Bounds on the width of the lowest band of a planar rotor in the potential cos φ + 2 cos 6φ

A planar rotor has H = (n − g)² + V in units of its rotational constant, with V = cos φ + 2 cos 6φ and n = −i d/dφ on functions of period 2π. A flux of g quanta threads its ring. Bound the width of the lowest band, Δ, which is the ground energy at g = ½ minus that at g = 0.

Bounds, including derived ones, are rounded outwards (lower ones down, upper ones up). The relative width of Δ's interval comes from the printed numbers.

Gauging g away makes ψ periodic at g = 0 and antiperiodic at g = ½. Let E₀ be the lowest periodic level, and E₊ and E₋ the lowest even and odd antiperiodic ones, so that Δ = min(E₊, E₋) − E₀. In z = cos φ, V = 64z⁶ − 96z⁴ + 36z² + z − 2. Each of these states has the sign of a known function G, so μₜ = ∫zᵗ Gψ dφ are moments of a positive measure (Handy and Bessis). Write (H − E)Gh = GR, with primes for d/dz. Then ∫GRψ = 0 for h = zᵗ is their recursion, and their Hankel minors are nonnegative.
For E₀, with G = 1 and μ₀ = 1:
  R = (z² − 1)h″ + zh′ + (64z⁶ − 96z⁴ + 36z² + z − 2 − E)h
  64μₜ₊₆ − 96μₜ₊₄ + 36μₜ₊₂ + μₜ₊₁ + [(t² − 2) − E]μₜ − t(t − 1)μₜ₋₂ = 0
  μ₆ = (2 + E − μ₁ − 36μ₂ + 96μ₄)/64
  μ₇ = (μ₁ + Eμ₁ − μ₂ − 36μ₃ + 96μ₅)/64
  μ₈ = (10 + 3E − 3μ₁ − 112μ₂ + 2Eμ₂ − 2μ₃ + 216μ₄)/128
  μ₄μ₆ − μ₅² = (2μ₄ + Eμ₄ − μ₁μ₄ − 36μ₂μ₄ + 96μ₄² − 64μ₅²)/64 ≥ 0
For E₊, with G = cos(φ/2) and μ₀ = 1:
  R = (z² − 1)h″ + (2z − 1)h′ + (64z⁶ − 96z⁴ + 36z² + z − 1.75 − E)h
  64μₜ₊₆ − 96μₜ₊₄ + 36μₜ₊₂ + μₜ₊₁ + [0.25(4t² + 4t − 7) − E]μₜ − tμₜ₋₁ − t(t − 1)μₜ₋₂ = 0
  μ₆ = (7 + 4E − 4μ₁ − 144μ₂ + 384μ₄)/256
  μ₇ = (4 − μ₁ + 4Eμ₁ − 4μ₂ − 144μ₃ + 384μ₅)/256
  μ₈ = (37 + 12E + 4μ₁ − 466μ₂ + 8Eμ₂ − 8μ₃ + 864μ₄)/512
  μ₄μ₆ − μ₅² = (7μ₄ + 4Eμ₄ − 4μ₁μ₄ − 144μ₂μ₄ + 384μ₄² − 256μ₅²)/256 ≥ 0
For E₋, with G = sin(φ/2) and μ₀ = 1:
  R = (z² − 1)h″ + (2z + 1)h′ + (64z⁶ − 96z⁴ + 36z² + z − 1.75 − E)h
  64μₜ₊₆ − 96μₜ₊₄ + 36μₜ₊₂ + μₜ₊₁ + [0.25(4t² + 4t − 7) − E]μₜ + tμₜ₋₁ − t(t − 1)μₜ₋₂ = 0
  μ₆ = (7 + 4E − 4μ₁ − 144μ₂ + 384μ₄)/256
  μ₇ = (−4 − μ₁ + 4Eμ₁ − 4μ₂ − 144μ₃ + 384μ₅)/256
  μ₈ = (37 + 12E − 28μ₁ − 466μ₂ + 8Eμ₂ − 8μ₃ + 864μ₄)/512
  μ₄μ₆ − μ₅² = (7μ₄ + 4Eμ₄ − 4μ₁μ₄ − 144μ₂μ₄ + 384μ₄² − 256μ₅²)/256 ≥ 0

An h with R > 0 contradicts this, and so excludes E. For G = 1 and E = −0.52,
  h = −z⁸ + 40z⁷ − 70z⁶ − 50z⁵ + 104z⁴ + 10z³ − 30.5z² − 27.6z + 39.3
  h′ = −8z⁷ + 280z⁶ − 420z⁵ − 250z⁴ + 416z³ + 30z² − 61z − 27.6
  h″ = −56z⁶ + 1680z⁵ − 2100z⁴ − 1000z³ + 1248z² + 60z − 61
  R = −64z¹⁴ + 2560z¹³ − 4384z¹² − 7040z¹¹ + 13340z¹⁰ + 6879z⁹ − 14478.52z⁸ − 2695.6z⁷ + 6776.8z⁶ + 257.6z⁵ − 1250.72z⁴ + 51.1z³ + 62.34z² − 7.452z + 2.836
R is positive for −1 < z < 1, with minimum 0.058 at z ≈ −0.433. As h > 0 too, the local energy E + R/h exceeds E, and E₀ > −0.52 (Barta).
For G = 1 and E = −0.35,
  h = z⁸ − 40z⁷ + 60z⁶ + 51z⁵ − 90.6z⁴ − 10.2z³ + 27.2z² + 26.5z − 34
  h′ = 8z⁷ − 280z⁶ + 360z⁵ + 255z⁴ − 362.4z³ − 30.6z² + 54.4z + 26.5
  h″ = 56z⁶ − 1680z⁵ + 1800z⁴ + 1020z³ − 1087.2z² − 61.2z + 54.4
  R = 64z¹⁴ − 2560z¹³ + 3744z¹² + 7104z¹¹ − 11522.4z¹⁰ − 6987.8z⁹ + 12620.75z⁸ + 2677.2z⁷ − 5992.8z⁶ − 130.95z⁵ + 1132.89z⁴ − 113.77z³ − 46.38z² + 9.975z + 1.7
R is positive for −1 < z < 1, with minimum 0.035 at z ≈ −0.163. Here h < 0, so the local energy E + R/h is below E, and E₀ < −0.35.
For G = sin(φ/2) and E = −0.6,
  h = −z⁶ + 0.1z⁵ + 1.5z⁴ − 0.05z³ − 0.43z² − 0.07z + 0.54
  h′ = −6z⁵ + 0.5z⁴ + 6z³ − 0.15z² − 0.86z − 0.07
  h″ = −30z⁴ + 2z³ + 18z² − 0.3z − 0.86
  R = −64z¹² + 6.4z¹¹ + 192z¹⁰ − 12.8z⁹ − 207.52z⁸ + 2.92z⁷ + 89.09z⁶ + 3.305z⁵ − 8.595z⁴ + 0.5075z³ − 0.8655z² − 0.0795z + 0.169
R is positive for −1 < z < 1, with minimum 0.018 at z ≈ −0.432. Also h > 0, so E₋ > −0.6.
For G = sin(φ/2) and E = −0.32,
  h = z⁸ − 100z⁷ + 300z⁶ + 100z⁵ − 440z⁴ + 20z³ + 157z² + 70z − 179
  h′ = 8z⁷ − 700z⁶ + 1800z⁵ + 500z⁴ − 1760z³ + 60z² + 314z + 70
  h″ = 56z⁶ − 4200z⁵ + 9000z⁴ + 2000z³ − 5280z² + 120z + 314
  R = 64z¹⁴ − 6400z¹³ + 19104z¹² + 16000z¹¹ − 56924z¹⁰ − 11919z⁹ + 63058.57z⁸ + 1011z⁷ − 30853z⁶ + 2417z⁵ + 6185.2z⁴ − 871.6z³ − 316.51z² + 54.9z + 11.97
R is positive for −1 < z < 1, with minimum 0.81 at z ≈ −0.721. Here h < 0, so the local energy E + R/h is below E, and E₋ < −0.32.
Together these prove only E₋ − E₀ < 0.2. The table has the best bounds found as more moments are used, each with an exactly checked h. Diagonalization guides the search for E.

moments up to | E₀ | E₊ | E₋ | Δ | seconds
z⁶ | [−2.87, 3.02] | [−2.64, 3.26] | [−2.63, 3.27] | ≤ 6.13 | 0.1
z⁸ | [−2.39, 1.65] | [−1.41, 2.61] | [−2.35, 1.67] | ≤ 4.06 | 0.1
z¹⁰ | [−2.39, 1.62] | [−1.35, 2.57] | [−2.33, 1.61] | ≤ 4 | 0.1
z¹² | [−0.76, 0.41] | [0.19, 0.86] | [−0.57, −0.15] | ≤ 0.61 | 0.1
z¹⁶ | [−0.50, −0.37] | [0.48, 0.60] | [−0.46, −0.35] | ≤ 0.15 | 0.2
z²⁰ | [−0.43596, −0.43511] | [0.53568, 0.53657] | [−0.40570, −0.40482] | [0.02941, 0.03114] | 0.3
z²⁴ | [−0.43561, −0.43546] | [0.536097, 0.536176] | [−0.405278, −0.405241] | [0.030182, 0.030369] | 0.4
z²⁸ | [−0.4355372, −0.4355345] | [0.5361332, 0.5361357] | [−0.4052600, −0.4052576] | [0.0302745, 0.0302796] | 0.7

The last interval for Δ has a width of 1.7×10⁻⁴ times its midpoint. At g = ½ the ground state is odd about φ = 0 in this gauge, and the first excitation energy lies in [0.9413908, 0.9413957].

The same method gives Δ as the moment of inertia is scaled, with V and the unit of energy kept.

factor | Δ
0.5 | [0.171872, 0.171904]
1 | [0.0302745, 0.0302796]
2 | [0.00243318, 0.00243337]
3 | [0.0003268409, 0.0003268429]